The hyperfine ground state of a quantum dot with 88 nuclei

A spin 1/2, S₁, has H = Σ A S₁·I (model values, MHz) with 1 × ¹¹⁵In (I = 9/2, A = 60), 1 × ⁷⁵As (I = 3/2, A = 50), 6 × ²⁷Al (I = 5/2, A = 24), 6 × ¹¹⁵In (I = 9/2, A = 8), 24 × ⁷¹Ga (I = 3/2, A = 3) and 50 × ¹¹⁵In (I = 9/2, A = 1). Bound the lowest energy E₀.

Bounds are rounded outwards (lower ones down, upper ones up), term by term in the sums for δ and for the coupled state. Errors come from the printed bounds.

E₀ is at least the sum of the minima of H's parts, and for spins a ≤ b a dot product lies between −a(b+1) and ab. Nucleus by nucleus, E₀ ≥ −60×(1/2)×(9/2 + 1) − 50×(1/2)×(3/2 + 1) − 6×24×(1/2)×(5/2 + 1) − 6×8×(1/2)×(9/2 + 1) − 24×3×(1/2)×(3/2 + 1) − 50×1×(1/2)×(9/2 + 1) = −839.

Call the groups' total spins S₂ to S₇. A star of bonds has no sign problem, so by Perron–Frobenius the ground state has each at its largest size, K = 9/2 for S₂, 3/2 for S₃, 6×5/2 = 15 for S₄, 6×9/2 = 27 for S₅, 24×3/2 = 36 for S₆ and 50×9/2 = 225 for S₇. Lieb–Mattis gives its total spin, S = |9/2 + 3/2 + 15 + 27 + 36 + 225 − 1/2| = 617/2. The collinear state gives E₀ ≤ −(1/2)×(60×9/2 + 50×3/2 + 24×15 + 8×27 + 3×36 + 1×225) = −627, and group by group E₀ ≥ −60×(1/2)×(9/2 + 1) − 50×(1/2)×(3/2 + 1) − 24×(1/2)×(15 + 1) − 8×(1/2)×(27 + 1) − 3×(1/2)×(36 + 1) − 1×(1/2)×(225 + 1) = −700.

Slice the couplings into nested layers, each with one coupling to a sum of spins S(…):
  10 S₁·S₂ ≥ −10×(1/2)×(9/2 + 1) = −27.5
  26 S₁·S(2,3) ≥ −26×(1/2)×(6 + 1) = −91
  16 S₁·S(2,3,4) ≥ −16×(1/2)×(21 + 1) = −176
  5 S₁·S(2,3,4,5) ≥ −5×(1/2)×(48 + 1) = −122.5
  2 S₁·S(2…6) ≥ −2×(1/2)×(84 + 1) = −85
  S₁·S(2…7) ≥ −1×(1/2)×(309 + 1) = −155
So E₀ ≥ −657.

For spin 1/2 and A > 0 the ground state has every group up and the central spin down, mixed with single flip-flops. Its energy is −ΣAK/2 − δ, where the secular equation reads δ = Σ A²K/(2ΣAK + 2δ − A). Here 2ΣAK = 2508 and A²K = 60²×9/2 = 16200, 50²×3/2 = 3750, 24²×15 = 8640, 8²×27 = 1728, 3²×36 = 324, 1²×225 = 225. The right side falls with δ, so upper and lower bounds alternate, starting from half the largest A:
  δ ≤ 30 gives δ ≥ 16200/2508 + 3750/2518 + 8640/2544 + 1728/2560 + 324/2565 + 225/2567 ≥ 6.45 + 1.48 + 3.39 + 0.67 + 0.12 + 0.08 = 12.19
  δ ≥ 12.19 gives δ ≤ 16200/2472.38 + 3750/2482.38 + 8640/2508.38 + 1728/2524.38 + 324/2529.38 + 225/2531.38 ≤ 6.56 + 1.52 + 3.45 + 0.69 + 0.13 + 0.09 = 12.44
  δ ≤ 12.44 gives δ ≥ 16200/2472.88 + 3750/2482.88 + 8640/2508.88 + 1728/2524.88 + 324/2529.88 + 225/2531.88 ≥ 6.551 + 1.51 + 3.443 + 0.684 + 0.128 + 0.088 = 12.404
  δ ≥ 12.404 gives δ ≤ 16200/2472.808 + 3750/2482.808 + 8640/2508.808 + 1728/2524.808 + 324/2529.808 + 225/2531.808 ≤ 6.552 + 1.511 + 3.444 + 0.685 + 0.129 + 0.089 = 12.41
So E₀ ≥ −(2508/4 + 12.41) = −639.41, and E₀ ≤ −639.404.

From above, couple spins of sizes a and b to c (a ⊗ b → c), step by step. In a coupled state Sᵢ acts as gᵢS(X) (projection theorem), with g = 1 at first. Joining X to Y adds the energy G times the product S(X)·S(Y), where G = Σ A gᵢgⱼ over the bonds between them:
  Align S(2,3,4,5) to 48: g = 1/32 for spin 3/2, 3/32 for spin 9/2, 5/16 for spin 15 and 9/16 for spin 27.
  Align S(6,7) to 261: g = 4/29 for spin 36 and 25/29 for spin 225.
  S₁ with S(2,3,4,5), 1/2 ⊗ 48 → 95/2: product (2303.75 − 0.75 − 2352)/2 = −24.5, G = 60×(3/32) + 50×(1/32) + 24×(5/16) + 8×(9/16) = 19.1875, energy −15043/32; g scales by (0.75 − 24.5)/2303.75 = −1/97 and 98/97.
  S(1…5) with S(6,7), 95/2 ⊗ 261 → 617/2: product (95480.75 − 2303.75 − 68382)/2 = 12397.5, G = 3×(−1/97)×(4/29) + 1×(−1/97)×(25/29) = −37/2813, energy < −163.067.
So E₀ ≤ −15043/32 − 163.067 < −633.16, with S = 617/2.

Diagonalizing 7 states certifies −639.4069 ≤ E₀ ≤ −639.4068 MHz. Measured from the upper end, and relative to the 12.4068 that it gains below the collinear state, the errors are 1609% for nuclei, 488% for groups, 142% for layers, 0.026% for δ's lower bound on E₀ and 50% for the coupled state. At total Sᶻ = 617/2, ⟨Sᶻ⟩ ≈ −0.490 for S₁, 4.495 for S₂, 1.499 for S₃, 14.997 for S₄, 26.999 for S₅, 36.000 for S₆ and 225.000 for S₇.